Two proposed lower bounds for masses 3, 1 and 1 and charges −1, −1/2 and 3/2

In the 3D continuum (ħ = 1), three particles with masses 3, 1 and 1 and charges −1, −1/2 and 3/2 have
H = p₁²/6 + p₂²/2 + p₃²/2 + 1/(2r₁₂) − 3/(2r₁₃) − 3/(4r₂₃).
E is the bottom of the spectrum at zero total momentum, with no exchange symmetry imposed.
Test these claims.
(a) Particle 1 has at least −27/32, and screens particle 2's attraction from 3/4 to 1/4, so E ≥ −27/32 − (1/2)·(1/4)²/2.
(b) Give each attracted particle half of p₃²/2, for reduced masses 1.2 and 2/3, and drop the repulsion: E ≥ −1.2·(3/2)²/2 − (2/3)·(3/4)²/2.

Final and intermediate bounds are rounded outwards (lower ones down, upper ones up) unless marked otherwise, with their coefficients rounded in the safe direction and the masses around a fixed centre up. Gaps come from the printed bounds.

1. A trial state. Any state's mean energy bounds E from above. Put r₁₂ = x + y, r₁₃ = x + z, r₂₃ = y + z, with volume r₁₂r₁₃r₂₃ dx dy dz. For the weight exp(−αx − βy − γz), let Π = αβγ. In units of 1/Π³, the overlap (the integral of 1) is 2(α + β + γ)(αβ + αγ + βγ) − 4Π, and the integral of 1/r₁₂ is 2α²β² + (α + β + γ)Π. By parts, ψ = e^(−F) has ⟨p²⟩ = ⟨∇²F⟩/2. Take ψ = exp(−r₁₂/2 − 11r₁₃/2 − r₂₃/2).
ψ² has (α, β, γ) = (12, 2, 12), Π = 288 and overlap 2·26·192 − 4·288 = 8832. 1/r₁₂ gives 2·24² + 7488 = 8640, 1/r₁₃ gives 2·144² + 7488 = 48960 and 1/r₂₃ gives 2·24² + 7488 = 8640.
Then p₁² gives (1/2)·8640 + (11/2)·48960 = 273600, p₂² gives (1/2)·8640 + (1/2)·8640 = 8640 and p₃² gives (11/2)·48960 + (1/2)·8640 = 273600. The kinetic energy is (1/6)·273600 + (1/2)·8640 + (1/2)·273600 = 186720 and the net attraction is −(1/2)·8640 + (3/2)·48960 + (3/4)·8640 = 75600.
Multiplying the exponents by λ gives ⟨H⟩ ≤ 21.142λ² − 8.5597λ. At λ ≈ 0.2024, E ≤ −8.5597²/(4·21.142) ≤ −0.8663.

2. A bound that holds. Since p₃² = (p₁ + p₂)² = 0.36p₁² − 9p₂²/16 + (25/16)(0.64p₁ + p₂)², the kinetic energy is at least that of masses 1.45 and 16/7 around a fixed centre. Without 1/(2r₁₂) the ground state is exp(−2.175r₁₃ − 12r₂₃/7), at −1.63125 − 9/14 = −2547/1120, and the next level is 27/56 higher. The bare ground state has ⟨r₁₂⟩ = 3/4.35 + 3/(24/7) − (3·2.175² + 7·2.175·(12/7) + 3·(12/7)²)/(2·(1089/280)³) ≤ 1.148, so by Cauchy–Schwarz 1/(2r₁₂) is at least (1/2)/1.148 times its projector. That lifts this one state and leaves the next level where it is.
E ≥ −2547/1120 + min((1/2)/1.148, 27/56) ≥ −1.8386.

3. The claims.
(a) comes to −0.8594 (rounded down), and is false: the trial state lies at least 0.0069 below it. By Newton's theorem 1/(2r₂₃) is the most that a spherical cloud can repel, so this is an upper bound.
(b) comes to −1.5375, and is sound. The two atoms don't commute, but a sum of operators is at least the sum of their minima.

Result: −1.5375 ≤ E ≤ −0.8663. Relative to the trial state's total binding, 0.8663, the gaps are 112% (Bazley) and 77.5% (claim (b)).